Weighted Anderson clusters for a spin-½ Heisenberg strip with four sites, three hexagons and three octagons per cell

Each cell n ∈ ℤ has spins aₙ, bₙ, cₙ and dₙ of length ½ (ħ = 1), and

H = Σₙ [aₙ·bₙ + bₙ·cₙ + bₙ·dₙ + aₙ·aₙ₊₁ + cₙ·cₙ₊₁ + dₙ·dₙ₊₁].

Bound the ground-state energy per cell, e, by sharing each coupling among its copies in a finite cluster, equally and then optimally.

Gaps and percentage ranges come from the printed, rounded bounds, and the ranges are rounded outwards (lower ends down, upper ends up).

If the translates of K add up to H, then e is at least K's lowest level. All bounds are verified and rounded outwards. On the consecutive sites c₁, d₁, a₂, b₂, c₂, d₂, a₃ (written c₁…a₃), equal shares give

K = a₂·b₂ + b₂·c₂ + b₂·d₂ + a₂·a₃ + c₁·c₂ + d₁·d₂.

The sectors of K begin at −2.827 for total spin ½ (14 multiplets), −1.813 for 3/2 (14), −0.707 for 5/2 (6) and 1.5 for 7/2 (1). The lowest is a root of 8λ⁴ + 32λ³ + 22λ² − 16λ − 9. So e ≥ −2.827.

On a₁…a₃, equal shares give

K = (1/2) (a₁·b₁ + a₂·b₂ + b₁·c₁ + b₂·c₂ + b₁·d₁ + b₂·d₂ + a₁·a₂ + a₂·a₃) + c₁·c₂ + d₁·d₂.

The sectors of K begin at −2.6682 for total spin ½ (42 multiplets), −2.214 for 3/2 (48), −1.224 for 5/2 (27), 0.040 for 7/2 (8) and 1.5 for 9/2 (1). So e ≥ −2.669.

The lowest multiplet has ⟨a₁·b₁⟩ = −0.52 and ⟨a₂·b₂⟩ = −0.38; ⟨b₁·c₁⟩ = −0.257 and ⟨b₂·c₂⟩ = −0.274; ⟨b₁·d₁⟩ = −0.257 and ⟨b₂·d₂⟩ = −0.274; ⟨a₁·a₂⟩ = −0.35 and ⟨a₂·a₃⟩ = −0.46. To first order, moving part of a positive coupling to a copy with a higher mean raises the level, though the joint optimum need not follow this for every copy. Optimizing and rounding gives

K = 0.2 a₁·b₁ + 0.8 a₂·b₂ + 0.3 b₁·c₁ + 0.7 b₂·c₂ + 0.3 b₁·d₁ + 0.7 b₂·d₂ + 0.5 a₁·a₂ + 0.5 a₂·a₃ + c₁·c₂ + d₁·d₂.

The sectors of K begin at −2.64902 for total spin ½, −2.379 for 3/2, −1.379 for 5/2, −0.215 for 7/2 and 1.5 for 9/2. So e ≥ −2.650. This cluster's −2.648 in the table below uses the shares before rounding.

Matrix-product states of bond dimension χ give e ≤ −1.829 (χ = 2), −2.031 (χ = 4), −2.162 (χ = 8), −2.185 (χ = 16), −2.195 (χ = 32) and −2.197 (χ = 48). For 11 of the 25 clusters tried, picked by their results, the table has the lower bound with equal shares, that level's total spin, and the bound with optimized shares. A gap is the distance to −2.197 as a fraction of |e| ≈ 2.197.

cluster | spins | states | equal shares | total spin | gap | optimized | gap | time
c₁…a₃ | 7 | 128 | −2.827 | ½ | 29% | −2.827 | 29% | 0.02 s
a₁…d₂ | 8 | 256 | −2.827 | 0 | 29% | −2.827 | 29% | 0.01 s
a₁…a₃ | 9 | 512 | −2.669 | ½ | 21% | −2.648 | 21% | 0.06 s
c₁…d₃ | 10 | 1024 | −2.518 | 1 | 15% | −2.486 | 13% | 0.1 s
a₁…c₃ | 11 | 2048 | −2.546 | ½ | 16% | −2.486 | 13% | 0.2 s
b₁…d₃ | 11 | 2048 | −2.546 | ½ | 16% | −2.486 | 13% | 0.1 s
c₁…a₄ | 11 | 2048 | −2.435 | ½ | 11% | −2.372 | 8.0% | 0.2 s
d₁…b₄ | 11 | 2048 | −2.590 | ½ | 18% | −2.516 | 15% | 0.2 s
a₁…d₃ | 12 | 4096 | −2.371 | 1 | 7.9% | −2.323 | 5.7% | 0.4 s
a₁…a₄ | 13 | 8192 | −2.389 | ½ | 8.7% | −2.319 | 5.6% | 0.7 s
c₁…d₄ | 14 | 16384 | −2.406 | 0 | 9.5% | −2.314 | 5.3% | 6 s

So −2.314 ≤ e ≤ −2.197. The lower bound comes from the row c₁…d₄, whose shares are listed below.

On c₁…d₄, the rounded shares below, listed from left to right, prove e ≥ −2.314. At the optimum, some state of the lowest level gives all copies of a term one mean. The means are uncertified.

term | copies' means at equal shares | new shares | common mean at the optimum | trial state
aₙ·bₙ | −0.49, −0.28, −0.35 | 0.16, 0.81, 0.03 | −0.363 | −0.373
bₙ·cₙ | −0.28, −0.39, −0.40 | 0.24, 0.73, 0.03 | −0.368 | −0.373
bₙ·dₙ | −0.28, −0.39, −0.40 | 0.24, 0.73, 0.03 | −0.368 | −0.373
aₙ·aₙ₊₁ | −0.39, −0.49 | 0.52, 0.48 | −0.416 | −0.359
cₙ·cₙ₊₁ | −0.59, −0.26, −0.47 | 0.13, 0.5, 0.37 | −0.400 | −0.359
dₙ·dₙ₊₁ | −0.59, −0.26, −0.47 | 0.13, 0.5, 0.37 | −0.400 | −0.359

The classical energy is −1.5, so fluctuations deepen it by 46.4 to 54.3%. Linear spin-wave theory gives −2.1461, above [−2.314, −2.197].

With coupling J on dₙ·dₙ₊₁, the cluster a₁…a₃ has these rounded best shares. The upper bounds use χ ≤ 16.

J | equal-share bound | shares of aₙ·bₙ | bₙ·cₙ | bₙ·dₙ | aₙ·aₙ₊₁ | e ≥ | e ≤
0.25 | −2.279 | 0.2, 0.8 | 0.4, 0.6 | 0.3, 0.7 | 0.5, 0.5 | −2.269 | −1.955
0.5 | −2.380 | 0.2, 0.8 | 0.3, 0.7 | 0.3, 0.7 | 0.5, 0.5 | −2.366 | −2.022
1.5 | −3.006 | 0.2, 0.8 | 0.3, 0.7 | 0.4, 0.6 | 0.5, 0.5 | −2.984 | −2.371
2 | −3.361 | 0.1, 0.9 | 0.3, 0.7 | 0.4, 0.6 | 0.5, 0.5 | −3.337 | −2.568